Temple and Schur bounds for Cr₃Mn as a triangle with a dangling site

Sites 1, 2, 4 are Cr³⁺ (s = 3/2); site 3 is Mn²⁺ (s = 5/2). H = Σ J Sᵢ·Sⱼ over 4 bonds (model values, cm⁻¹):
J = 12 on 1–3, 3–4
J = 10 on 1–2, 2–3
Bound E(S), the lowest energy of total spin S, and find the ground state's spin.

Bounds are rounded outwards (lower ones down, upper ones up), and the squared elements w and the terms of Schur's sum are rounded up. Errors and differences come from the printed numbers.

With S(…) summing spins, H is H₀ = 10 S₁·S₂ + 12 S(1,2,4)·S₃ plus V = −2 S₂·S₃. If S(1,2) and S(1,2,4) have spins a and b, H₀ has Kambe's levels ε = 5 a(a+1) − 6 b(b+1) + 6 S(S+1) − 90. Also −2 S₂·S₃ ≥ −2×(3/2)×(5/2) = −7.5.

By Weyl, a sector's nth level is at least its nth ε − 7.5; ρ is this bound for n = 2. Its first Kambe state has ⟨H⟩ = η ≥ E, where each bond of V adds J × projection factors × the dot product of the groups it joins. V's squared elements w to other states follow from 6j symbols, and only nonzero ones are listed. Temple gives E ≥ η − Σw/(ρ − η) if η < ρ. The Schur complement gives E ≥ L if L < ρ and Σ w/(ε − 7.5 − L) ≤ η − L.

S = 1, 9 multiplets: (a, b) = (2, 7/2) at ε = −142.5, (1, 5/2) at −120.5, (3, 7/2) at −112.5, (0, 3/2) at −100.5, …
  η = −142.5 − 2×(2/7)×(−45/4) = −1905/14, between −136.07143 and −136.07142, and ρ = −128.
  To (1, 5/2) at −120.5: w = 2²×8/7 < 4.5715
  To (3, 7/2) at −112.5: w = 2²×675/784 < 3.4439
  To (2, 5/2) at −100.5: w = 2²×10/49 < 0.81633
  To (3, 5/2) at −70.5: w = 2²×1/196 < 0.020409
  Temple: E ≥ −136.07143 − 8.852139/8.07142 ≥ −137.169.
  Schur: L = −136.823 works, as 4.5715/8.823 + 3.4439/16.823 + 0.81633/28.823 + 0.020409/58.823 ≤ 0.51814 + 0.20472 + 0.02833 + 0.00035 = 0.75154 ≤ 0.75157.

S = 2, 12 multiplets: (a, b) = (3, 9/2) at ε = −142.5, (2, 7/2) at −118.5, (1, 5/2) at −96.5, (3, 7/2) at −88.5, …
  η = −142.5 − 2×(1/3)×(−55/4) = −400/3, between −133.3334 and −133.3333, and ρ = −126.
  To (2, 7/2) at −118.5: w = 2²×25/24 < 4.167
  To (3, 7/2) at −88.5: w = 2²×25/72 < 1.389
  Temple: E ≥ −133.3334 − 5.556/7.3333 ≥ −134.092.
  Schur: L = −133.898 works, as 4.167/7.898 + 1.389/37.898 ≤ 0.5277 + 0.0367 = 0.5644 ≤ 0.5646.

S = 0, 3 multiplets: (a, b) = (1, 5/2) at ε = −132.5, (2, 5/2) at −112.5, (3, 5/2) at −82.5.
  η = −132.5 − 2×(1/5)×(−35/4) = −129, and ρ = −120.
  To (2, 5/2) at −112.5: w = 2²×63/20 = 12.6
  Temple: E ≥ −129 − 12.6/9 ≥ −130.400.
  Schur: L = −130.232 works, as 12.6/10.232 ≤ 1.2315 ≤ 1.232.

Diagonalization certifies −136.46594 ≤ E(1) ≤ −136.46593. Errors from that upper end, relative to η − E ≈ −136.07142 + 136.46593 = 0.39451, with Schur and Ritz keeping the lowest Kambe states exactly:
  Weyl: ≥ −150 (3431%)
  Temple: ≥ −137.169 (178%)
  1 state: ≥ −136.823 (91%), ≤ −136.07142 (100%)
  2 states: ≥ −136.578 (28%), ≤ −136.313 (39%)
  3 states: ≥ −136.486 (5.1%), ≤ −136.417 (12%)
  5 states: ≥ −136.46622 (0.074%), ≤ −136.4647 (0.31%)
  8 states: ≥ −136.46594 (<0.01%), ≤ −136.46593 (<0.01%)
With the true second level, about −118.122, in place of ρ, Temple's formula would give −136.07142 − 8.852139/17.94942 ≈ −136.565, an error of 25%.

For other spins Weyl gives E(3) ≥ −114 from (3, 9/2), E(4) ≥ −66 from (3, 9/2), E(5) ≥ −6 from (3, 9/2), and no less for the rest. So S = 1 is lowest, by between −133.898 + 136.46593 = 2.56793 and −133.3333 + 136.46594 = 3.13264 cm⁻¹.